Do 6fπ and 6hσ cross in SiF²²⁺?

An electron in ℝ³ has H = −½Δ − 14/r_A − 9/r_B in atomic units, with A and B fixed R apart. In ξ = (r_A+r_B)/R and η = (r_B−r_A)/R, the level 6fπ has axial angular momentum m = 1, 2 nodes in ξ and 2 nodes in η, and 6hσ has m = 0, no node in ξ and 5 nodes in η (the names are those of the united atom). Are their energies E(R) ever equal?

Bounds are rounded outwards (lower ones down, upper ones up). The column "apart by at least" and the percentage come from the printed bounds.

6fπ starts from charge 23's 6f as −529/72 − 1.469R². 4pπ, 5dπ and 6fπ never cross, so at large R they end at −49/8 (n = 4 on A), −98/25 (n = 5 on A) and −49/18 (n = 6 on A), 6fπ with parabolic numbers n₁ = 2, n₂ = 2. There it is about −49/18 − 9/R.
6hσ starts from charge 23's 6h as −529/72 − 0.4795R². The levels 1sσ, 2pσ, … differ only in η nodes and never cross. At large R the first 5 go to A's n = 1 to 3 and B's n = 1 to 2, so 6hσ ends at −49/8 on A, with n = 4 and parabolic numbers n₁ = 0, n₂ = 3. There it is about −49/8 − 9/R − 81/(7R²).
These series put 6fπ lower at small R and 6hσ lower at large R.

With E = −2p²/R², 2r_Ar_B(H−E) is the sum of X = −∂(ξ²−1)∂ + m²/(ξ²−1) + p²(ξ²−1) − 23Rξ on ξ > 1 and Y = −∂(1−η²)∂ + m²/(1−η²) + p²(1−η²) − 5Rη on |η| < 1. 6fπ pairs X's third eigenvalue α with Y's third β, and 6hσ the lowest with the sixth. As α + β grows with p and vanishes at the level, a level is above a trial energy exactly when its α + β > 0 there. On Laguerre and Legendre series, X and Y are diagonal plus a sum of squares. Dropping the squares beyond a cut gives exact floors under α and β, and zeroing the coefficients beyond it gives ceilings.
At R = 0.7 and p = 1.37, 6fπ has α ≤ −13.33 and β ≤ 13.11, so α + β ≤ −0.22; 6hσ has α ≥ −30.76 and β ≥ 30.98, so α + β ≥ 0.22. So 6fπ < −2(1.37/0.7)² < 6hσ.
At R = 1 and p = 1.97, 6fπ has α ≥ −14.0 and β ≥ 14.3, so α + β ≥ 0.3; 6hσ has α ≤ −32.6 and β ≤ 32.1, so α + β ≤ −0.5. So 6hσ < −2(1.97/1)² < 6fπ.
Hence they cross between 0.7 and 1. At 1, cuts at N Laguerre and L Legendre terms give:
N | L | 6hσ | 6fπ | apart by at least | time
4 | 7 | [−8.30, −7.87] | [−7.67, −7.51] | 0.2 | 7 ms
5 | 9 | [−7.924, −7.922] | [−7.655, −7.654] | 0.267 | 7 ms

Bisecting [0.7, 1], with cuts that enclose each level to 1/30 of their difference before rounding:
R | 6fπ | 6hσ | lower | N, L (each the larger of the two levels')
0.8 | [−7.736, −7.733] | [−7.690, −7.689] | 6fπ | 6, 9
0.9 | [−7.705, −7.703] | [−7.796, −7.794] | 6hσ | 5, 9
0.85 | [−7.723, −7.722] | [−7.740, −7.739] | 6hσ | 6, 9
0.82 | [−7.731, −7.730] | [−7.709, −7.708] | 6fπ | 6, 9
0.84 | [−7.7252, −7.7251] | [−7.7289, −7.7288] | 6hσ | 6, 10
0.83 | [−7.7278, −7.7277] | [−7.7187, −7.7186] | 6fπ | 6, 10
0.835 | [−7.7265, −7.7264] | [−7.7238, −7.7237] | 6fπ | 6, 10
0.838 | [−7.7257, −7.7256] | [−7.7268, −7.7267] | 6hσ | 6, 10
0.836 | [−7.7263, −7.7261] | [−7.7248, −7.7247] | 6fπ | 6, 10
A crossing lies in [0.836, 0.838], a range of 0.24%. The product RE falls as R grows, by the virial theorem, so the energy there is between 0.838×(−7.7257)/0.836 ≥ −7.745 and 0.836×(−7.7261)/0.838 ≤ −7.707, using long cuts for 6fπ's floor at 0.838 and its ceiling at 0.836.

There, uncertified, 6fπ has kinetic energy 7.50, ⟨ξ⟩ = 2.62 and ⟨η⟩ = −0.07 in its eigenfunctions of X and Y, and 6hσ has 8.59, 3.22 and −0.03, so the slopes differ by 1.09/0.836 ≈ 1.3.

Since RE falls, on a stretch [x, y] the difference 6fπ − 6hσ is at least (y × 6fπ's floor at y − x × 6hσ's ceiling at x)/y:
on [1.59, 2], (1.59×9.4 − 2×6.8)/2 ≥ 0.673;
on [1.41, 1.59], (1.41×8.8 − 1.59×7.2)/1.59 ≥ 0.603;
on [1.29, 1.41], (1.29×8.4 − 1.41×7.4)/1.41 ≥ 0.285;
on [1.199, 1.29], (1.199×8.2 − 1.29×7.5)/1.29 ≥ 0.121;
on [1.133, 1.199], (1.133×8.13 − 1.199×7.52)/1.199 ≥ 0.162;
on [1.083, 1.133], (1.083×8.04 − 1.133×7.57)/1.133 ≥ 0.115;
on [1.044, 1.083], (1.044×7.98 − 1.083×7.61)/1.083 ≥ 0.0826;
on [1, 1.013], (1×7.92 − 1.013×7.65)/1.013 ≥ 0.168.
With one more such stretch, not shown, that excludes a crossing from 1 to 2.